Making a bootstrap see the offset charge of a circuit of four Josephson junctions on three islands

Superconducting islands 1, 2 and 3 and the ground, 0, are joined by the junctions 1–0 (area 0.75), 1–3 (area 0.5), 2–3 and 3–0 (area 0.5, two pairs at a time). A junction of the default area, 1, has capacitance C and Josephson energy 2, in units of e²/2C. A further capacitance C joins each of 1–0, 2–0 and 3–0. H = 4(n − g)ᵀc⁻¹(n − g) + V, where c is the capacitance matrix in units of C, nⱼ = −i ∂/∂φⱼ counts Cooper pairs, with no cut-off, the offset charges are g = (0.4, 0.5, 0.5), and
  V = −1.5 cos φ₁ − cos(φ₁ − φ₃) − 2 cos(φ₂ − φ₃) − cos 2φ₃.
Bound the ground energy E₀.

Bounds, including those on the charging energy, ε and the shift, are rounded outwards (lower ones down, upper ones up). Gaps and percentages come from the printed numbers.

Here c = [2.25, 0, −0.5; 0, 2, −1; −0.5, −1, 3], so the charging energy at g = 0 is (80n₁² + 16n₁n₂ + 32n₁n₃ + 104n₂² + 72n₂n₃ + 72n₃²)/43. With the offsets it is (400n₁² + 80n₁n₂ + 160n₁n₃ + 520n₂² + 360n₂n₃ + 360n₃² − 440n₁ − 732n₂ − 604n₃ + 422)/215. With uⱼ = exp(iφⱼ), n − g has the same commutators as n, so squares alone can't prove more than the ground energy at g = 0. But charges are integers, which makes each of these products P nonnegative:
  n₁(n₁ − 1), n₂(n₂ − 1), n₃(n₃ − 1), (n₁ + n₂)(n₁ + n₂ − 1), (n₁ + n₃)(n₁ + n₃ − 1), (n₂ + n₃ − 1)(n₂ + n₃ − 2), (n₁ − n₃)(n₁ − n₃ + 1), (n₁ − n₂)(n₁ − n₂ + 1), (n₂ − n₃)(n₂ − n₃ − 1), (n₁ + n₂ + n₃ − 1)(n₁ + n₂ + n₃ − 2)

Subtracting
  0.2n₁(n₁ − 1) + 0.7n₂(n₂ − 1)
leaves the charging energy (714n₁² + 160n₁n₂ + 320n₁n₃ + 739n₂² + 720n₂n₃ + 720n₃² − 794n₁ − 1163n₂ − 1208n₃ + 844)/430, which is at least 0.2227 for all real n. Its offset can only raise the energy, so E₀ ≥ 0.2227 + min ε, where ε is the local energy of any exp F under (714n₁² + 160n₁n₂ + 320n₁n₃ + 739n₂² + 720n₂n₃ + 720n₃²)/430 + V. Take
  F = 0.52 cos φ₁ + 0.22 cos(φ₁ − φ₃) + 0.56 cos(φ₂ − φ₃) + 0.12 cos 2φ₃
  ∂₁F = −0.52 sin φ₁ − 0.22 sin(φ₁ − φ₃)
  ∂₂F = −0.56 sin(φ₂ − φ₃)
  ∂₃F = 0.22 sin(φ₁ − φ₃) + 0.56 sin(φ₂ − φ₃) − 0.24 sin 2φ₃
  ε = (−650257 − 684300 cos φ₁ − 158444 cos φ₃ + 241332 cos 2φ₁ − 73920 cos(φ₁ + φ₃) − 462300 cos(φ₁ − φ₃) − 86240 cos(φ₁ − φ₂) − 120960 cos(φ₂ + φ₃) − 1115400 cos(φ₂ − φ₃) − 211000 cos 2φ₃ + 158444 cos(2φ₁ − φ₃) − 58240 cos(φ₁ + φ₂ − φ₃) + 49920 cos(φ₁ + 2φ₃) − 49920 cos(φ₁ − 2φ₃) + 58240 cos(φ₁ − φ₂ + φ₃) + 67397 cos(2φ₁ − 2φ₃) + 86240 cos(φ₁ + φ₂ − 2φ₃) + 73920 cos(φ₁ − 3φ₃) + 289688 cos(2φ₂ − 2φ₃) + 120960 cos(φ₂ − 3φ₃) + 51840 cos 4φ₃)/1075000
A sum of squares proves ε ≥ −2.55, so E₀ ≥ −2.3273. On the charge states (0, 0, 1), (0, 1, 0), (0, 1, 1), (1, 0, 0), (1, 0, 1), (1, 1, 0),
  H = [178/215, −1, 0, −0.5, −0.75, 0; −1, 42/43, 0, 0, 0, −0.75; 0, 0, 326/215, 0, 0, −0.5; −0.5, 0, 0, 382/215, 0, 0; −0.75, 0, 0, 0, 298/215, −1; 0, −0.75, −0.5, 0, −1, 50/43],
and the vector (1, 0.93, 0.18, 0.2, 0.72, 0.79) gives E₀ ≤ −0.74.

Level L imposes ⟨O†O⟩ ≥ 0 on products of up to L of V's exponentials, or up to L − 1 and one charge, and ⟨O†PO⟩ ≥ 0 on products of up to L − 1. The duals are checked exactly. The gap is the distance to the best upper bound, relative to the shift E₀(g) − E₀(0) ≈ 0.138.

L | free moments | lower bound without P | with P | gap | seconds
1 | 41 | −2.19 | −2.15 | 5.8 | 0.06
2 | 437 | −1.5338 | −1.3956 | 0.32 | 17

A trial state with all |nⱼ| ≤ 9 gives E₀ ≤ −1.351. At g = 0, the last bound without P and a similar trial state put E₀(0) in [−1.5338, −1.4886], so the shift lies in [0.0930, 0.1828]. At level 2 the heaviest term with P is about 1.0 O†PO, with P = n₂(n₂ − 1) and O ≈ 1 − 0.2u₂u₃⁻¹ − 0.2u₂⁻¹u₃, rounded to tenths and without any smaller terms.

kept at level 2 (selected cases) | lower bound | part of the full gain
no P | −1.5338 | 0%
only ⟨P⟩ ≥ 0 | −1.5238 | 7.2%
only single islands' P | −1.3956 | 100%
only P = n₁(n₁ − 1) | −1.4855 | 34.9%
only P = n₂(n₂ − 1) | −1.4464 | 63.2%
only P = n₃(n₃ − 1) | −1.5151 | 13.5%
only P = (n₁ + n₂)(n₁ + n₂ − 1) | −1.5338 | 0%
only P = (n₁ + n₃)(n₁ + n₃ − 1) | −1.5338 | 0%
only P = (n₂ + n₃ − 1)(n₂ + n₃ − 2) | −1.5338 | 0%
only P = (n₁ + n₂ + n₃ − 1)(n₁ + n₂ + n₃ − 2) | −1.5179 | 11.5%
everything | −1.3956 | 100%

The last optimum without P has ⟨n⟩ = g, and its least ⟨P⟩ is ⟨n₂(n₂ − 1)⟩ = −0.046, which no integer charge allows.

As the first offset varies:

g₁ | E₀, from level 2 and a trial state
0 | [−1.442, −1.397]
0.1 | [−1.442, −1.393]
0.2 | [−1.433, −1.380]
0.3 | [−1.413, −1.364]